An image state above a dielectric film

A film of thickness d = 10 and permittivity 3 lies on a substrate of permittivity 9, so v = 0.125/z + 0.09375Σ (−0.25)ⁿ⁻¹/(z + 10n) over n ≥ 1. In atomic units H = −½ d²/dz² + V on the continuum z > 0, with a hard wall at 0 and V = −v. Enclose E, the lowest level.

Bounds are rounded outwards (lower ones down, upper ones up), and coefficients so as to raise the parabola. Gaps and percentages come from the printed numbers.

Near 0, v ≈ 0.125/z + 0.008368, and far out v ≈ 0.2/z − 0.6/z². Since V ≥ −0.2/z, the Coulomb level with no nodes, n = 1, gives E ≥ −0.2²/(2·1²) = −1/50. V is concave in z², so it lies below the parabola −0.01668 + 0.00002297z² that touches at z = 15. Its frequency is ω = √0.00004594, so E ≤ −0.01668 + 1.5ω ≤ −0.00651.

The positive function ψ = z (z + 10)^(0.29) exp(−0.154z) has
  Hψ/ψ = V − 0.011858 + 0.125/z + 0.07366/(z + 10) + 0.10295/(z + 10)².
Interval arithmetic shows that this exceeds −0.012 everywhere, so by Barta's theorem E does too.
Some values, each from the unrounded v:
z | z·v | V | parabola | Hψ/ψ
0.3 | 0.127 | −0.425 | −0.0167 | −0.0118
1 | 0.133 | −0.133 | −0.0167 | −0.0119
3 | 0.144 | −0.0480 | −0.0165 | −0.0119
5 | 0.152 | −0.0305 | −0.0161 | −0.0119
8 | 0.161 | −0.0201 | −0.0152 | −0.0119
10 | 0.165 | −0.0165 | −0.0144 | −0.0119
20 | 0.178 | −0.00889 | −0.00749 | −0.0119
30 | 0.184 | −0.00612 | 0.00399 | −0.0119
50 | 0.189 | −0.00379 | 0.0407 | −0.0119

Temple's E ≥ ⟨H⟩ − variance/(ρ − ⟨H⟩) needs a floor ρ under all but one level. Counting nodes in a staircase below V gives ρ = −0.00378. The trial φ = z (1 + 0.045z)exp(−0.17z) has Hφ = z (−0.004775 − 0.00065025z)exp(−0.17z) + (V + 0.125/z)φ, so ⟨H⟩ ≈ 0.00962 − 0.02156 = −0.01194, the first term being kinetic, with variance 2.90e-8. Subtracting 2.90e-8/0.00816 gives E ≥ −0.01195.

Lehmann's and Ritz's bounds from z (1 + (α − 0.125)z)exp(−αz), with a geometric sequence of α chosen afresh in each row. The moments (uncertified) are Ritz's, and the variance is that of the mixture with the highest Temple bound. Gaps are relative to the binding at the best upper bound.
functions | first α | ratio | ⟨z⟩ | ⟨v⟩ | variance | lower | upper | gap/binding | seconds, given the α
1 | 0.17 | – | 10.6 | 0.0216 | 2.9e-8 | −0.0119408 | −0.0119371 | 3.1e-4 | 0.009
2 | 0.15 | 1.3 | 10.6 | 0.0216 | 2.2e-9 | −0.01193810 | −0.01193783 | 2.3e-5 | 0.009
3 | 0.11 | 1.5 | 10.6 | 0.0216 | 1.2e-10 | −0.011937893 | −0.011937878 | 1.3e-6 | 0.01
5 | 0.1 | 1.3 | 10.6 | 0.0216 | 2.2e-11 | −0.0119378848 | −0.0119378836 | 1.0e-7 | 0.01

So −0.0119378848 ≤ E ≤ −0.0119378836. Half of the variance comes from z < 3.0 with one function, and from z < 40 with 5. Relative to the binding energy, the earlier lower bounds fall short of the best upper one by 68% (Coulomb) and 0.52% (Barta). The state is bound by about 325 meV, 0.56 nm above the wall on average.

Varying d:
d | parabola | lower | upper
3.5 | −0.00766 | −0.014500 | −0.014499
7 | −0.00694 | −0.012781 | −0.012780
10 | −0.00651 | −0.011938 | −0.011937
14 | −0.00609 | −0.011202 | −0.011201
28 | −0.00526 | −0.009936 | −0.009935